A donor in a flat parabolic dot and a perpendicular magnetic field

The confinement has ω_x = 1 and ω_y = 2, and B = 1 lies along z. In effective atomic units and without spin, H = ½(p + A)² + ½x² + 2y² − 1/r, with A = (−(2/3)y, (1/3)x). Enclose E, the lowest level with even parity under (x, y) → (−x, −y), in the 2D continuum.

Bounds, including intermediate ones, are rounded outwards (lower ones down, upper ones up), and each ε up to which W ≥ 0 is proved is rounded down. Gaps and percentages come from the printed numbers.

Expanded, H = H₀ − 1/r with H₀ = ½p² + (5/9)x² + (20/9)y² + (1/3)x p_y − (2/3)y p_x. Its normal modes have Ω⁴ − 6Ω² + 4 = 0, or Ω = 0.8740 and 2.288. So its spectrum in the sector starts at E₀ ≈ 1.581.

By the diamagnetic inequality, 0.45(p + A)² − 1/r ≥ −2/0.9. The rest of H is at least 0.476, so E ≥ −1.747. Giving 0.445p² to the attraction puts its level n = 1/2 at −2/0.89. Then H₀ − 0.445p² has Ω⁴ − (19/18)Ω² + 4.938e-4 = 0, or Ω = 0.02163 and 1.027, so it's at least 0.524. Together, E ≥ −1.724. From above, the trial function e^(−λr) with n, m = 1/2, 0 has ⟨H⟩ = 0.5λ² − 2λ + (25/12)/λ², and λ = 2.3 gives E ≤ −1.561.

To prove E ≥ ε, show that H − ε has no negative eigenvalue. For a share t of the kinetic energy, write H − ε = [t(p² + λ²)/2 − 1/r] + W. The bracket is diagonal in the Sturmians, which are Coulomb functions with the common exponent λ and ⟨1/r⟩ = 1. Its entries are tλn − 1, with n = radial nodes + |m| + ½, so only the first few are negative. If W ≥ 0, then W ≥ WP(PWP)⁻¹PW for any projector P (Aronszajn), and with P on a few Sturmians that leaves a finite matrix. For one function φ, with w = ⟨s, Wφ⟩ on each Sturmian s, the determinant changes sign, so that one negative eigenvalue is lifted, if ⟨φ, Wφ⟩ + Σw²/(tλn − 1) < 0. Sturmians left out of a table have w = 0.

Take t = 0.586, λ = 3 and ε = −1.623. Then H₀ − 0.293p² has Ω⁴ − (247/90)Ω² + 0.4869 = 0, or Ω = 0.4366 and 1.598, so it's at least 1.0173. That is at least ε + tλ²/2 = 1.014, so W ≥ 0. For the single Sturmian φ with n, m = 1/2, 0,
  Wφ = [0.621/r − 2.877 + (5/9)x² + (20/9)y² + (1/3)x p_y − (2/3)y p_x]φ.
The table has each operator's element between s and φ at λ = 1. By scaling, w is their sum with the weights −2.877/3 = −0.959, (5/9)/3³ ≈ 0.020576, (20/9)/3³ ≈ 0.082305, (1/3)/3 ≈ 0.11111 and (−2/3)/3 ≈ −0.22222, plus 0.621 for s = φ.
s (n, m) | overlap | x² | y² | x p_y | y p_x | w | tλn − 1 | w²/(tλn − 1)
1/2, 0 | 1/2 | 3/8 | 3/8 | 0 | 0 | 0.18008 | −0.121 | −0.26801
3/2, 0 | −1/2 | −9/8 | −9/8 | 0 | 0 | 0.36376 | 1.637 | 0.080832
5/2, 0 | 0 | 9/8 | 9/8 | 0 | 0 | 0.11574 | 3.395 | 0.0039457
5/2, 2 | 0 | 5√6/16 | −5√6/16 | √6/8 | √6/8 | −0.081272 | 3.395 | 0.0019455
5/2, −2 | 0 | 5√6/16 | −5√6/16 | −√6/8 | −√6/8 | −0.013231 | 3.395 | 5.16e-5
7/2, 0 | 0 | −3/8 | −3/8 | 0 | 0 | −0.038580 | 5.153 | 2.89e-4
7/2, 2 | 0 | −√30/16 | √30/16 | 0 | 0 | 0.021131 | 5.153 | 8.67e-5
7/2, −2 | 0 | −√30/16 | √30/16 | 0 | 0 | 0.021131 | 5.153 | 8.67e-5
The last column and ⟨φ, Wφ⟩ = 0.18008 add up to −6.9e-4 < 0. That lifts the bracket's only negative entry, so E ≥ −1.623.

Now P takes all Sturmians with n ≤ N. The upper bound is Rayleigh–Ritz's in the same shells, with its own λ, and both are checked in interval arithmetic.
N | functions | λ | t | lower | upper | gap/binding | seconds, given λ
1/2 | 1 | 2.7 | 0.686 | −1.6165 | −1.561 | 0.017 | 0.03
3/2 | 2 | 2.5 | 0.763 | −1.6147 | −1.589 | 0.0080 | 0.04
5/2 | 5 | 2.9 | 0.6163 | −1.61226 | −1.6097 | 8.0e-4 | 0.05
9/2 | 13 | 2.9 | 0.6162 | −1.612021 | −1.611873 | 4.6e-5 | 0.07
13/2 | 25 | 4 | 0.3596 | −1.6119744 | −1.6119624 | 3.8e-6 | 0.07
19/2 | 50 | 5 | 0.23 | −1.611966593 | −1.611966510 | 2.6e-8 | 0.04
With E₀ ≈ 1.5811388301, the binding energy obeys 3.193105340 ≤ E₀ − E ≤ 3.193105424, and relative gaps use its lower end. The earlier lower bounds fall short of the best upper one by 4.2% (diamagnetic inequality), 3.5% (shared kinetic energy) and 0.35% (one-function projection). For a host like GaAs (mass 0.067, permittivity 12.5) the energy unit is 11.7 meV, so this level lies about 37.4 meV below E₀ at 6.75 T.

Perturbation theory from −2 adds 25/48 at first order, and −0.2995 (|m| = 0) and −0.06285 (|m| = 2) at second order. Its total, −1.842, is below the best lower bound by 7.2% of the binding energy.

At N = 9/2 and λ = 2.9, a small t leaves more Sturmians with tλn < 1, and a large t makes W ≥ 0 fail sooner:
t | 1/(tλ) | W ≥ 0 is proved up to ε = | lower
0.06 | 5.75 | 1.280 | none found
0.2 | 1.72 | 0.573 | −1.6131
0.3 | 1.15 | 0.061 | −1.61258
0.6162 | 0.560 | −1.612 | −1.612021
0.75 | 0.460 | −2.364 | −2.364

The best Ritz function's moments (uncertified), with the first trial's in brackets, are ⟨1/r⟩ ≈ 4.52 (4.60), ⟨x²⟩ ≈ 0.135 (0.142), ⟨y²⟩ ≈ 0.113 (0.142) and ⟨L_z⟩ ≈ 0.00259 (0). The weights of abs(m) = 0, 2 and 4 are 0.9982, 0.0017 and 1.1e-5.

Other levels, bounded the same way:
sector | level | lower | upper | level − E ≥ | ≤
odd m | 1 | 1.3639 | 1.3640 | 2.9758 | 2.9760

Varying B:
B | E₀ | binding at least | at most
0.35 | 1.510 | 3.1493 | 3.1494
0.7 | 1.540 | 3.1680 | 3.1681
1 | 1.581 | 3.1931 | 3.1932
1.4 | 1.655 | 3.2380 | 3.2382